Temple's bound for H₈⁷⁺ as a piece of the diamond lattice

Nuclei 1–8, each of charge 1, are fixed at (0,2,2), (1,1,1), (2,0,2), (2,2,0), (2,4,2), (3,3,1), (4,2,2) and (4,4,0), in units of 3/√3. An electron in ℝ³, at distances r₁, …, r₈ from them, has H = −½Δ − 1/r₁ − … − 1/r₈ in atomic units. We enclose its ground energy E from a trial function's mean ⟨H⟩ and variance σ².

Bounds are rounded outwards (lower ones down, upper ones up), and gaps come from the printed numbers. Each basis's ⟨H⟩ and Eckart's numerator are rounded up, and ρ and Eckart's denominator down.

The point group Cs makes the sites within {1,3} and {5,7} equivalent. The distances, which the sums use unrounded, are
site | to 1 | to 2 | to 3 | to 4 | to 5 | to 6 | to 7 | to 8 | others' charge/distance, summed | ⟨H⟩ in its 1s orbital
1 | 0 | 3 | 4.90 | 4.90 | 4.90 | 5.74 | 6.93 | 8.49 | 1.38 | −1.88
2 | 3 | 0 | 3 | 3 | 5.74 | 4.90 | 5.74 | 7.55 | 1.68 | −2.17
4 | 4.90 | 3 | 4.90 | 0 | 4.90 | 3 | 4.90 | 4.90 | 1.69 | −2.18
5 | 4.90 | 5.74 | 6.93 | 4.90 | 0 | 3 | 4.90 | 4.90 | 1.47 | −1.96
6 | 5.74 | 4.90 | 5.74 | 3 | 3 | 0 | 3 | 3 | 1.89 | −2.37
8 | 8.49 | 7.55 | 8.49 | 4.90 | 4.90 | 3 | 4.90 | 0 | 1.31 | −1.81

The ground state has no node, so the group leaves it unchanged, and all trial functions below are invariant too. If ρ is at most the next level of that symmetry, then ⟨(H−E)(H−ρ)⟩ ≥ 0, so E ≥ ⟨H⟩ − σ²/(ρ − ⟨H⟩) once ⟨H⟩ < ρ. Birman–Schwinger with N Sturmian shells on each of the 8 sites and a bounded tail certifies these floors under the first three such levels:
N | lowest | second | third | time
2 | −5.56 | −5.56 | −5.56 | 20 ms
4 | −2.99 | −2.96 | −2.92 | 40 ms
6 | −2.54 | −2.42 | −2.27 | 0.1 s
8 | −2.46 | −2.31 | −2.14 | 0.9 s
9 | −2.444 | −2.286 | −2.115 | 1.9 s
So take ρ = −2.29.

As a first trial function u, add up
2e^(−0.8r₂²);
4e^(−0.8r₄²);
−e^(−0.1rᵢ²) + e^(−0.8rᵢ²) for i = 5,7;
4e^(−0.1r₆²) + 10e^(−0.8r₆²);
−e^(−0.1r₈²) + e^(−0.8r₈²).
With T = −½Δ and V = T − H, normalized u has ⟨T⟩ = 0.5211, ⟨V⟩ = 2.8690, ‖Tu‖² = 0.776, 2⟨Tu,Vu⟩ = 3.881 and ⟨V²⟩ = 9.061. So ⟨H⟩ is in [−2.3479, −2.3478] and σ² = ‖Hu‖² − ⟨H⟩² ≈ 0.776 − 3.881 + 9.061 − 5.512, from unrounded integrals, is at most 0.444, which gives E ≥ −2.3479 − 0.444/0.0578 ≥ −10.1.

Now give each site Gaussians with exponents 0.02×2.5ʲ, j = 0–31 for s, 1–10 for p, 1–6 for d and 2–4 for f, and keep their combinations of that symmetry; the interval integrals take 27 s. Temple uses the Ritz vector, and Lehmann's bound is Temple's maximized over the basis, which grows in j or in angular momentum, whichever gives the smaller σ². The split is the percentage of σ² within 0.12 of a site, from 0.12 to 1.2, and beyond 1.2 (uncertified).
basis | size | ⟨H⟩ | σ² ≤ | split | Temple | Lehmann | its gap/(−E)
s, j≤3 | 24 | −2.350 | 0.291 | 34/53/13 | −7.20 | −6.97 | 190%
s, j≤6 | 42 | −2.405 | 0.223 | 79/15/6 | −4.35 | −4.08 | 69%
s, j≤10 | 66 | −2.407 | 0.0594 | 70/10/20 | −2.92 | −2.88 | 20%
s, j≤15 | 96 | −2.407 | 0.0221 | 21/25/54 | −2.60 | −2.57 | 6.7%
sp, j≤15 | 236 | −2.4245 | 0.00596 | 69/7/24 | −2.469 | −2.467 | 1.8%
sp, j≤20 | 266 | −2.4245 | 0.00231 | 19/19/62 | −2.442 | −2.440 | 0.64%
spd, j≤20 | 398 | −2.42525 | 0.000682 | 61/12/27 | −2.4303 | −2.4300 | 0.20%
spd, j≤25 | 428 | −2.42525 | 0.000320 | 17/25/58 | −2.4277 | −2.4273 | 0.085%
spdf, j≤25 | 518 | −2.425306 | 6.66×10⁻⁵ | 68/12/20 | −2.42580 | −2.42574 | 0.018%
spdf, j≤31 | 554 | −2.425306 | 2.74×10⁻⁵ | 20/31/49 | −2.42551 | −2.42546 | 0.0063%
In the last row Temple's bound is 2.74×10⁻⁵/0.135 ≈ 0.00020 under ⟨H⟩, and beats the Sturmian floor −2.444.

Raising the top exponent from 4.9 to 191 divides σ² by 3.8 and lifts Temple's bound by 1.4, while the unrounded ⟨H⟩ moves by 0.002.

Leaving out some of the 554 functions moves the two unrounded bounds as follows:
left out | ⟨H⟩ rises by | Lehmann falls by
j>10 | 7.6×10⁻⁶ | 0.26
exponents up to 0.05 | 3.0×10⁻⁷ | 7.3×10⁻⁶
p | 0.0010 | 0.023
d | 0.00027 | 0.0047
f | 5.5×10⁻⁵ | 0.0015
those on {1,3} | 0.00022 | 0.0012
those on {2} | 0.0019 | 0.0028
those on {4} | 0.0082 | 0.030
those on {5,7} | 0.0028 | 0.026
those on {6} | 0.043 | 0.22
those on {8} | 0.00043 | 0.0063

The second level's floor from N = 4, −2.96, is under E itself and can't serve as ρ. With ρ = −2.42 from N = 6, Temple's last gap would be 0.0052 in place of 0.00020. Lehmann's method with two levels under ρ = −2.12 gives E ≥ −2.42538. Its floor for the second level of this symmetry, with the second Ritz value, puts that level in [−2.25795, −2.25780], which is [0.16735, 0.16758] above E. By Eckart's inequality, at most (⟨H⟩ − E)/(ρ − E) ≤ 7.4×10⁻⁵/0.135 ≤ 0.00055 of the last Ritz vector's squared norm lies outside the true state. Altogether −2.42538 ≤ E ≤ −2.425306.